Be³⁺ in a spherical cavity with a screening cloud and a Robin wall: local-energy bounds

In atomic units, H = −½∇² − 4/r + 1.125 − (3/128)r² acts in the 3D continuum region r < 4, with ∂ψ/∂r = 0.25ψ at r = 4. The terms after the first two are the potential of a uniform cloud of charge −3 that fills the ball. Bound E, the lowest level with ℓ = 2, from both sides. Levels are counted within that sector.

Bounds are rounded outwards (lower ones down, upper ones up). Gaps come from the printed numbers.

Put r = 4x and write the radial function as r² f(x). On 0 < x < 1,
  Hf = [−x f″ − 6f′ − (32 − 36x + 12x³)f]/(32x).
The boundary condition is f′(1) = −f(1). If f > 0 inside, E lies between the extremes of the local energy e = Hf/f (Barta). For e to stay finite, f needs f′(0) = −(16/3)f(0) (the cusp).

For f = a₀ + a₁x + a₂x² that means 16a₀ + 3a₁ = 0 and a₀ + 2a₁ + 3a₂ = 0, so f = 9 − 48x + 29x². It has a zero between 0 and 1/2, since f(1/2) = −31/4, and gives no bound.

Degree 7 allows:
  f = 24 − 128x + 358x² − 633x³ + 734x⁴ − 540x⁵ + 228x⁶ − 42x⁷,
  f′ = −128 + 716x − 1899x² + 2936x³ − 2700x⁴ + 1368x⁵ − 294x⁶,
  f″ = 716 − 3798x + 8808x² − 10800x³ + 6840x⁴ − 1764x⁵,
  32x·Hf = −52x − 872x² + 6432x³ − 17740x⁴ + 24360x⁵ − 15612x⁶ + 744x⁷ + 4968x⁸ − 2736x⁹ + 504x¹⁰,
  e = (−13 − 218x + 1608x² − 4435x³ + 6090x⁴ − 3903x⁵ + 186x⁶ + 1242x⁷ − 684x⁸ + 126x⁹)/(192 − 1024x + 2864x² − 5064x³ + 5872x⁴ − 4320x⁵ + 1824x⁶ − 336x⁷).
Expand both polynomials in x^j(1 − x)^(9 − j):
j | numerator | denominator | ratio
0 | −13 | 192 | −0.068
1 | −335 | 704 | −0.476
2 | −604 | 1584 | −0.381
3 | −375 | 2440 | −0.154
4 | −598 | 2480 | −0.241
5 | −596 | 1832 | −0.325
6 | −246 | 1008 | −0.244
7 | −47 | 360 | −0.131
8 | −19 | 80 | −0.238
9 | −1 | 8 | −0.125
The denominators are positive, so f has no other zero and e is a weighted mean of the ratios. Rows 1 and 0, rounded outwards, prove −0.476 ≤ E ≤ −0.067. Subdivision sharpens that to −0.300 ≤ E ≤ −0.067, with e least near x = 0.30.

The next level in the sector is Δ ≈ 0.766 higher. Polynomials fitted to flatten e about a numerical solution's energy, checked exactly, give:
degree | lower | upper | gap/Δ | seconds
4 | −2.1 | 0.9 | 3.9 | 0.009
6 | −0.33 | −0.06 | 0.35 | 0.008
8 | −0.204 | −0.193 | 0.014 | 0.01
10 | −0.19856 | −0.19832 | 3.1e-4 | 0.02
13 | −0.19844415 | −0.19844396 | 2.5e-7 | 0.03

At E ≈ −0.1984 the eigenfunction's series begins 1 − 5.33x + 15.2x² − 29.7x³ + 44.0x⁴ − 52.0x⁵, and f/24 begins 1 − 5.33x + 14.9x² − 26.4x³ + 30.6x⁴ − 22.5x⁵. The printed f of degree 7 has ⟨r⟩ ≈ 3.235, against 3.174 for the eigenfunction (both uncertified). Its bounds are 0.30 Δ apart, while its mean energy is only 0.0023 Δ above E (from unrounded values).

Local-energy bounds on the same level with ∂ψ/∂r = −σψ at r = 4:
σ | lower | upper
0 | −0.08976 | −0.08975
0.2 | −0.02895 | −0.02894
2 | 0.14433 | 0.14434
∞ (ψ = 0) | 0.22173 | 0.22174
The level crosses zero between σ = 0.2 and 2.